Weighted cluster bounds for the spinless t–V model on a chain with triangles, pentagons and four sites per cell at n = 1/2

Spinless fermions move on an infinite one-dimensional lattice with sites A, B, C and D in each cell. Each cell's bonds, with the far end's cell offset in brackets, are of four types:
  α: A–B
  β: B–C, B–D, B–C(1), B–D(1)
  γ: C–D
  δ: A–A(1)
Coordination numbers are 3 for A, C and D, and 5 for B.

  H = Σ_bonds [−t T_ij + V q_i q_j],

with T_ij = c†_i c_j + h.c. and q_i = n_i − ½. Here t = 1 and V = −0.5. There are n = 1/2 fermions per site, or 2 per cell, and e is the ground-state energy per site. How well do clusters of 2 to 14 sites bound e from below?

Bounds are rounded outwards (lower ones down, upper ones up). Unless stated otherwise, gaps and percentages come from the printed numbers.

Single bonds. First write H as a sum of two-site operators h.
  α, 1 per cell (1 = A, 2 = B): h = −T_12 − 0.5 q_1 q_2. With N = 0 to 2 fermions the lowest levels are −0.125, −0.875 and −0.125.
  β, 4 per cell (1 = B, 2 = C): the same h as α.
  γ, 1 per cell (1 = C, 2 = D): the same h as α.
  δ, 1 per cell (1 = A, 2 = A): the same h as α.
The minima add, so e ≥ [−0.875 + 4 × (−0.875) − 0.875 − 0.875]/4 ≥ −1.5313.

Upper bounds come from trial states. Uncorrelated sites, filled at random, have energy 0. A Hartree–Fock state with about equal densities on equivalent sites gives e ≤ −0.74889. Matrix-product states of bond dimension 16 and 40 give e ≤ −0.75014 and −0.75020. A gap is the distance from a lower bound to −0.75020, relative to the energy 0.75020 gained over the uncorrelated sites.

Anderson's clusters. Averaging a ground state over the lattice's symmetries keeps its energy and gives equivalent terms equal means. The equivalent sites are C ~ D. So if a cluster operator h has the same total coefficient, for each type of term, as one cell of H − μ Σ q_i, then 4e = ⟨h⟩, which is at least the lowest level λ of h over all sectors of particle number. Each bound has its own best μ, and a cluster's means refer to a mixture of the lowest states of h with the right density. Several clusters (I, II, …) may share h, and then their λ add. In equal sharing, each of them counts once for every symmetric copy that it has per cell. The table gives the lower bound on e when each total is shared equally, and when the shares are optimized. Sites are named by position, so B1 is site B of cell 1.
row | sites | shape | bonds | largest sector | equal weights | optimized | gap | seconds
(a) | B0 C0 D0; A0 B0 A1 | triangle; path | 2β 1γ; 1α 1δ | 3 | −1.06099 | −1.00224 | 34% | <0.1
(b) | A0 B0 C0 D0; A0 B0 A1 C1 | triangle, one dangling site; path | 1α 2β 1γ; 1α 1β 1δ | 6 | −1.13059 | −0.94413 | 26% | <0.1
(c) | A0 B0 C0 D0; A0 A1 B1 A2 | triangle, one dangling site; star | 1α 2β 1γ; 1α 2δ | 6 | −0.99244 | −0.92409 | 23% | <0.1
(d) | A0 B0 A1 C1 D1 | triangle, two dangling sites | 1α 2β 1γ 1δ | 10 | −0.92139 | −0.92129 | 23% | <0.1
(e) | A0 B0 A1 B1 C1 D1 | two triangles, two 5-rings | 2α 4β 1γ 1δ | 20 | −0.85395 | −0.85395 | 14% | <0.1
(f) | A0 B0 C0 A1 B1 C1 D1 | two triangles, two 5-rings, one dangling site | 2α 5β 1γ 1δ | 35 | −0.88453 | −0.83512 | 11% | 0.1
(g) | A0 B0 A1 B1 C1 D1 A2 | two triangles, two 5-rings, one dangling site | 2α 4β 1γ 2δ | 35 | −0.82991 | −0.81734 | 8.9% | 0.2
(h) | A0 B0 C0 D0 A1 B1 C1 D1 | three triangles, two 5-rings | 2α 6β 2γ 1δ | 70 | −0.83359 | −0.80879 | 7.8% | 0.2
(i) | A0 A1 B1 A2 B2 C2 D2 A3 | two triangles, two 5-rings, two dangling sites | 2α 4β 1γ 3δ | 70 | −0.81634 | −0.80593 | 7.4% | 0.1
(j) | A0 B0 A1 B1 C1 D1 B2 C2 D2 | four triangles, two 5-rings | 2α 8β 2γ 1δ | 126 | −0.82272 | −0.80422 | 7.2% | 0.4
(k) | A0 B0 A1 B1 C1 D1 A2 B2 C2 D2 | four triangles, four 5-rings | 3α 8β 2γ 2δ | 252 | −0.80142 | −0.77712 | 3.6% | 0.4
(l) | A0 B0 C0 D0 A1 B1 C1 D1 A2 B2 C2 D2 | five triangles, four 5-rings | 3α 10β 3γ 2δ | 924 | −0.79982 | −0.77091 | 2.8% | 2
(m) | B0 A1 B1 C1 D1 A2 B2 C2 D2 B3 C3 D3 | six triangles, two 5-rings | 2α 12β 3γ 1δ | 924 | −0.80742 | −0.79246 | 5.6% | 1
(n) | A0 B0 A1 B1 C1 D1 A2 B2 C2 D2 A3 B3 C3 D3 | six triangles, six 5-rings | 4α 12β 3γ 3δ | 3432 | −0.78427 | −0.75644 | 0.83% | 3
With equal weights (b), (f), (h), (j) and (m) each lose to some smaller cluster. Optimized, (k) with 10 sites beats every equal-weight row. At equal size, optimized (i) beats (h) despite having fewer bonds.

Number the sites as listed, from 1. Row (a) has bonds β 12 13, γ 23 in I and α 12, δ 13 in II. Its optimized weights, at μ = 1.03, round to
  h on I = −4(T_12 + T_13)/2 − T_23 − 2(q_1 q_2 + q_1 q_3)/2 − 0.5 q_2 q_3 − 1.35 q_1 − 2.06(q_2 + q_3)/2.
  h on II = −T_12 − T_13 − 0.5 q_1 q_2 − 0.5 q_1 q_3 − 0.93 q_1 − 0.1 q_3 + 0.32 q_2.
With 0, 1, 2, … fermions the lowest levels are about 1.08, −2.601, −2.602, −2.33 on I; 0.10, −1.407, −1.408, −0.61 on II. The proved minima give e ≥ [−2.60159 − 1.40761]/4 = −1.00230. A separate certificate, not shown, has less rounded coefficients, and its own minima over all particle numbers give −1.00224.

Row (c) has bonds α 12, β 23 24, γ 34 in I and α 23, δ 12 24 in II. Its optimized weights, at μ = 0.9, round to
  h on I = −0.75 T_12 − 4(T_23 + T_24)/2 − T_34 − 0.5 q_1 q_2 − 2(q_2 q_3 + q_2 q_4)/2 − 0.5 q_3 q_4 + 0.11 q_1 − 0.96 q_2 − 1.8(q_3 + q_4)/2.
  h on II = −0.25 T_23 − (T_12 + T_24)/2 − 0.5(q_1 q_2 + q_2 q_4)/2 − 0.29(q_1 + q_4)/2 − 0.72 q_2 + 0.06 q_3.
The levels are about 0.57, −2.831, −2.830, −2.835, −2.08 on I; 0.35, −0.68, −0.865, −0.866, −0.60 on II. The proved minima give e ≥ [−2.83544 − 0.86606]/4 ≥ −0.92538. A separate certificate with less rounded coefficients gives −0.92409.

Row (d) has bonds α 12, β 24 25, γ 45, δ 13. Its optimized weights, at μ = 0.99, round to
  h = −T_12 − 4(T_24 + T_25)/2 − T_45 − T_13 − 0.5 q_1 q_2 − 2(q_2 q_4 + q_2 q_5)/2 − 0.5 q_4 q_5 − 0.5 q_1 q_3 − 0.53 q_1 − 0.46 q_3 − 0.99 q_2 − 1.98(q_4 + q_5)/2.
The levels are about 1.10, −2.43, −3.686, −3.664, −3.684, −2.86. The proved minimum gives e ≥ −3.68571/4 ≥ −0.92143. A separate certificate with less rounded coefficients gives −0.92129.

Row (j) has bonds α 12 34, β 25 26 45 46 48 49 78 79, γ 56 89, δ 13. In its certificate, at μ = 0.78, h is the sum over rows of the coefficient times the average of the operators.
operators | equal share | mean at equal shares (uncertified) | optimized coefficient, rounded
T_ij on α bonds, total −1:
  T_12 | 1/2 | 0.55 | −0.23
  T_34 | 1/2 | 0.49 | −0.77
T_ij on β bonds, total −4:
  T_25, T_26 | 1/4 | 0.42 | −0.62
  T_45, T_46 | 1/4 | 0.40 | −1.46
  T_48, T_49 | 1/4 | 0.33 | −1.5
  T_78, T_79 | 1/4 | 0.50 | −0.42
T_ij on γ bonds, total −1:
  T_56 | 1/2 | 0.55 | −0.53
  T_89 | 1/2 | 0.53 | −0.47
q_i q_j on α bonds, total −0.5:
  q_1 q_2 | 1/2 | −0.06 | −0.18
  q_3 q_4 | 1/2 | −0.05 | −0.32
q_i q_j on β bonds, total −2:
  q_2 q_5, q_2 q_6 | 1/4 | −0.04 | −0.23
  q_4 q_5, q_4 q_6 | 1/4 | −0.03 | −0.97
  q_4 q_8, q_4 q_9 | 1/4 | −0.01 | −0.98
  q_7 q_8, q_7 q_9 | 1/4 | −0.02 | 0.18
q_i q_j on γ bonds, total −0.5:
  q_5 q_6 | 1/2 | −0.06 | −0.36
  q_8 q_9 | 1/2 | −0.04 | −0.14
q_i on A, total −0.78:
  q_1 | 1/2 | 0.08 | −0.37
  q_3 | 1/2 | 0.09 | −0.41
q_i on B, total −0.78:
  q_2 | 1/3 | 0.07 | −0.12
  q_4 | 1/3 | 0.03 | −0.52
  q_7 | 1/3 | −0.02 | −0.14
q_i on C and D, total −1.56:
  q_5, q_6 | 1/2 | −0.05 | −0.75
  q_8, q_9 | 1/2 | −0.06 | −0.81
The terms that leave no choice add −T_13 − 0.5 q_1 q_3.
The levels are about 0.68, −1.09, −2.13, −2.98, −3.217, −3.219, −3.214, −3.216, −3.01, −2.44. The proved minimum gives e ≥ −3.21910/4 ≥ −0.80478. A separate certificate with less rounded coefficients gives −0.80422. Equal weights let ⟨T_78⟩ exceed ⟨T_48⟩ by 0.17, and the optimum brings both to about 0.40.

Reweighting (j) gains 0.01850, or 26% of its gap at equal weights. By the unrounded bounds of separate runs, reweighting only T_ij gives 59% of that gain, only q_i q_j gives 9% and only q_i gives 5%. Reweighting all but T_ij gives 18%, all but q_i q_j gives 75% and all but q_i gives 74%.

The gap 0.05402 of (j) splits among the terms of H by the difference of their uncertified means:
term | coefficient per site | mean in the bound | in the best trial state | part of the gap
T_ij on α bonds | −0.25 | 0.444 | 0.545 | −0.025
T_ij on β bonds | −1 | 0.396 | 0.362 | 0.034
T_ij on γ bonds | −0.25 | 0.559 | 0.768 | −0.052
T_ij on δ bonds | −0.25 | 0.806 | 0.401 | 0.101
q_i q_j on α bonds | −0.125 | −0.039 | −0.064 | 0.003
q_i q_j on β bonds | −0.5 | −0.023 | −0.033 | 0.005
q_i q_j on γ bonds | −0.125 | −0.064 | −0.134 | 0.009
q_i q_j on δ bonds | −0.125 | −0.155 | 0.009 | −0.021

Result: −0.75644 ≤ e ≤ −0.75020, a gap of 0.83%. The lower bound comes from row (n), by a separate certificate that is not shown.